Exactly solvable pieces for the SU(4) Heisenberg model on the stacked prismatic pentagonal lattice, J = (2/3, 1/4, 1, 1, 3/4)

SU(4) spins, each with four colours, sit on the infinite stacked prismatic pentagonal lattice (identical layers directly above each other). Its 3D cell has three sites (A, B1, B2), and B2(−1,0,0) is B2 shifted by (−1,0,0) cells. Each cell's eight bonds form five symmetry classes:
class 1, J₁ = 2/3: B1–B2, B1–B2(−1,0,0) (in a layer, making chains)
class 2, J₂ = 1/4: A–B1, A–B2(0,−1,0) (in a layer, making three-site paths)
class 3, J₃ = 1: A–A(1,0,0) (in a layer, making chains)
class 4, J₄ = 1: B1–B1(0,0,1), B2–B2(0,0,1) (between layers, making chains)
class 5, J₅ = 3/4: A–A(0,0,1) (between layers, making chains)
H = Σ J Pᵢⱼ counts each bond once, and Pᵢⱼ swaps two sites' colours. Bound the ground-state energy per site, e.

Decimal bounds are rounded outwards (lower ones down, upper ones up). Gaps and percentages come from the printed numbers.

Let pₖ be the mean of ⟨P⟩ over class k. The classes have 2/3, 2/3, 1/3, 2/3 and 1/3 bonds per site, so e = (4/9)p₁ + (1/6)p₂ + (1/3)p₃ + (2/3)p₄ + (1/4)p₅. An operator inequality on a small piece, averaged over its symmetry copies, constrains p₁, p₂, p₃, p₄ and p₅ in any state. Minimizing e under such constraints gives a lower bound. A piece's sites are numbered as listed. The sum C of all swaps within a set equals Σ (column − row) over the boxes of its Young diagram, which has at most four rows, and subsets' diagrams combine by the Littlewood–Richardson rule. Diagrams are given by row lengths, in the order of the C terms.

Single bonds allow −1 ≤ p₁, p₂, p₃, p₄, p₅ ≤ 1, so e ≥ −67/36, with the optimum p = (−1, −1, −1, −1, −1).

Stars.
(a) On the four-arm star {A, A(1,0,0), A(−1,0,0), A(0,0,1), A(0,0,−1)}, P₁₂+P₁₃+P₁₄+P₁₅ = C(1…5) − C(2…5) has minimum −3, at [2,1³] [2,1,1] (C = −5, −2), and next −2, for example at [2,2,1] [2,2] (C = −2, 0). Its bonds 1–2, 1–3 (class 3) and 1–4, 1–5 (class 5) give 2p₃ + 2p₅ ≥ −3, which the last optimum's −4 violates.
(b) The four-arm star {B1, B2, B1(0,0,1), B1(0,0,−1), B2(−1,0,0)} has the levels of (a). Its bonds 1–2, 1–5 (class 1) and 1–3, 1–4 (class 4) give 2p₁ + 2p₄ ≥ −3, which the last optimum's −4 violates.
(c) On the five-arm star {B1, A, B2, B1(0,0,1), B1(0,0,−1), B2(−1,0,0)}, P₁₂+P₁₃+P₁₄+P₁₅+P₁₆ = C(1…6) − C(2…6) has minimum −3, at [2,2,1,1] [2,2,1] (C = −5, −2) and [3,1³] [3,1,1] (C = −3, 0), and next −2, for example at [3,2,1] [3,2] (C = 0, 2). Its bonds 1–3, 1–6 (class 1), 1–2 (class 2) and 1–4, 1–5 (class 4) give 2p₁ + p₂ + 2p₄ ≥ −3, which the last optimum's −5 violates.
By p₃ ≥ −1, p₄ ≥ −1, (a), (b) and (c), e = (1/12)p₃ + (2/9)p₄ + (1/8)(2p₃ + 2p₅) + (1/18)(2p₁ + 2p₄) + (1/6)(2p₁ + p₂ + 2p₄) ≥ −1/12 − 2/9 − 3/8 − 1/6 − 1/2 = −97/72, now at p = (−1/2, 0, −1, −1, −1/2).

Complete multipartite pieces gain nothing, as p = (−1/2, 0, −1, −1, −1/2) still satisfies all 3 inequalities kept for these pieces, which aren't listed here.

Trial states give upper bounds.
A group of n sites, antisymmetrized in n colours, has P = −1 inside. Between groups of n and m sites with s colours in common, ⟨P⟩ = s/(nm).
Colour {A, A(1,0,0)} with 1,2, {B1, B1(0,0,1)} with 3,4, {B2, B2(0,0,−1)} with 3,4, {A(0,0,1), A(−1,0,1)} with 3,4, {B2(0,0,1), B2(0,0,2)} with 1,2 and {B1(0,0,2), B1(0,0,3)} with 1,2, and repeat by (1,0,1), (1,0,−3) and (0,1,0). Then p₁ = (6 × 0 + 2 × 1/2)/8 = 1/8, p₂ = (6 × 0 + 2 × 1/2)/8 = 1/8, p₃ = (2 × (−1) + 2 × 0)/4 = −1/2, p₄ = (4 × (−1) + 4 × 0)/8 = −1/2 and p₅ = (2 × 0 + 2 × 1/2)/4 = 1/4, so e ≤ −13/36 < −0.3611.
Colour {A, A(−1,0,0), A(0,0,−1), A(−1,0,−1)} with 1,2,3,4, {B1, B2, B1(0,0,−1), B2(0,0,−1)} with 1,2,3,4 and {B1(0,0,1), B2(0,0,1), B1(0,0,2), B2(0,0,2)} with 1,2,3,4, and repeat by (1,0,2), (1,0,−2) and (0,1,0). Then p₁ = (4 × (−1) + 4 × 1/4)/8 = −3/8, p₂ = 1/4, p₃ = (2 × (−1) + 2 × 1/4)/4 = −3/8, p₄ = (4 × (−1) + 4 × 1/4)/8 = −3/8 and p₅ = (2 × (−1) + 2 × 1/4)/4 = −3/8, so e ≤ −19/32 = −0.59375.
Random colours have e = 67/144, and the second state gains 305/288 on that.

Each row keeps the pieces above it, except in the last column. Gaps run from the exact fractions above to the −19/32 of the second state, relative to that gain.
pieces added | inequalities kept for these pieces (the strongest for each left side) | e ≥ | gap | e ≥ from these and single bonds
single bonds | 10 | −1.8612 | 120% | −1.8612
stars | 29 | −1.3473 | 71% | −1.3473
complete multipartite pieces | 3 | −1.3473 | 71% | −1.8612
Of the inequalities kept in all rows together, 29 aren't printed above, as no bound in the table needs them.

So −1.3473 ≤ e ≤ −0.5937. The second state leaves slack 5/8 in p₃ ≥ −1, 5/8 in p₄ ≥ −1, 3/2 in (a), 3/2 in (b) and 7/4 in (c). Multiplied by 1/12, 2/9, 1/8, 1/18 and 1/6, that is 7%, 18%, 25%, 11% and 39% of the gap of 217/288. With e ≤ −19/32, the inequalities above force p₄ ≤ 0.714.

Varying J₅ alone needs no new inequality. The bound is then a broken line:
J₅ | optimal p | e ≥
0 to 1 | (−1/2, 0, −1, −1, −1/2) | −11/9 − (1/6)J₅
1 to 2 | (−1/2, 0, −1/2, −1, −1) | −19/18 − (1/3)J₅